A nuclear rotor with two frozen quasiparticles at spin 7: bounds from sums of squares

A rigid core with rotational constants a_k = 3, 4, 12 carries a fixed angular momentum j = (9/2, 0, 11/2). Its energy is Σ a_k (S_k − j_k)², less the constant 423.75. On the 15 states of S = 7, with [S_x, S_y] = iS_z,
H = 3 S_x² + 4 S_y² + 12 S_z² − 27 S_x − 132 S_z.
Bound the lowest eigenvalue E.

Bounds are rounded outwards (lower ones down, upper ones up). Gaps and percentages come from the printed numbers, unless stated otherwise.

A coherent state along the unit vector n has ⟨S_x²⟩ = 45.5 n_x² + 3.5, so ⟨H⟩ = 136.5 n_x² + 182 n_y² + 546 n_z² − 189 n_x − 924 n_z + 66.5. At n = (0.587, 0, √0.655431), E ≤ −387.602. At the unrounded minimum the curvatures of ⟨H⟩/S are 59.014 and 86.298, so harmonic fluctuations would lower its −387.6024 by (√86.298 − √59.014)²/4, to −388.2485 (uncertified). With m the projection on the unrounded best n, the states m = 6 and 5 lie 72.7 and 153 above m = 7, and |⟨7|H|5⟩| ≈ 10.0. Mixing m ≥ 5 gives E ≤ −388.2830, m ≥ 3 gives E ≤ −388.3279 and m ≥ −1 gives E ≤ −388.3285.

Berezin–Lieb. H is an integral over coherent-state projectors, which resolve the identity, of a function found by S_x → 8 n_x and S_x² → 8·8.5 n_x² − 4. So E is at least that function's minimum on the sphere. The function is 204 n_x² + 272 n_y² + 816 n_z² − 216 n_x − 1056 n_z − 76. Adding −54.4 (n² − 1) and completing squares, E ≥ −76 + 54.4 − 108²/149.6 − 528²/761.6 ≥ −465.619.

Real squares. Adding −0.27 times the Casimir S_x² + S_y² + S_z² = 56 gives H − 15.12 = 2.73 S_x² + 3.73 S_y² + 11.73 S_z² − 27 S_x − 132 S_z. Completing each square, E ≥ 15.12 − 13.5²/2.73 − 66²/11.73 ≥ −422.994. Equality would need the sharp values S_x ≈ 4.95, S_y = 0 and S_z ≈ 5.63, against ΔS_x ΔS_y ≥ |⟨S_z⟩|/2 ≈ 2.815.

Complex squares are positive too, and bring in the commutators:
A = 2.6 S_x + 1.65 iS_y − 10.78, A†A = 6.76 S_x² + 2.7225 S_y² − 56.056 S_x − 4.29 S_z + 116.2084,
B = 11.6 S_z − 5.44 iS_y − 65.175, B†B = 29.5936 S_y² + 134.56 S_z² − 63.104 S_x − 1512.06 S_z + 4247.780625.
With −0.4 times the Casimir,
H − 22.4 = 2.6 S_x² + 3.6 S_y² + 11.6 S_z² − 27 S_x − 132 S_z = A†A/2.6 + B†B/11.6 + r S_y² − 10.78²/2.6 − 65.175²/11.6,
where r = 3.6 − 1.65²/2.6 − 5.44²/11.6 ≈ 0.0017 > 0. So E ≥ 22.4 − 10.78²/2.6 − 65.175²/11.6 ≥ −388.484.

Diagonalization gives E ≤ −388.328514, which is about 0.726 below the best coherent state's −387.6024. Gaps are shares of that 0.726. The ground state's unrounded moments give ⟨A†A/2.6⟩ ≈ 0.078, ⟨B†B/11.6⟩ ≈ 0.070 and ⟨r S_y²⟩ ≈ 0.0073. The harmonic estimate is too high by 11%. The best sums of squares of polynomials of degree d in the spin give these bounds, beside the (uncertified) moments of their dual solutions. Each row has its own certificate, which isn't printed, so d = 1 can beat the rounded squares above.
d | operators | E ≥ | gap | ⟨S_x²⟩ | ⟨S_y²⟩ | ⟨S_z²⟩ | ⟨S_x⟩ | ⟨S_z⟩ | time
1 | 4 | −388.475854 | 20% | 19.02 | 4.43 | 32.56 | 4.15 | 5.62 | 20 ms
2 | 9 | −388.328515 | 0.00014% | 19.08 | 4.25 | 32.67 | 4.15 | 5.63 | 50 ms
exact | – | −388.328515 | – | 19.08 | 4.25 | 32.67 | 4.15 | 5.63 | –

For other spins, with the linear terms multiplied by S/7, the energy, that scale and each method's gap are below. The row S = 7 uses the figures above, and the others unrounded ones.
S | E ≤ | scale | Berezin–Lieb | real squares | d = 1 | d = 2
7/2 | −88.464 | 0.216 | 18860% | 7671% | 57% | ≤0.01%
7 | −388.328 | 0.726 | 10646% | 4775% | 20% | 0.00014%
14 | −1623.618 | 1.78 | 8490% | 3995% | 8.8% | ≤0.01%
28 | −6636.337 | 3.88 | 7676% | 3698% | 4.2% | ≤0.01%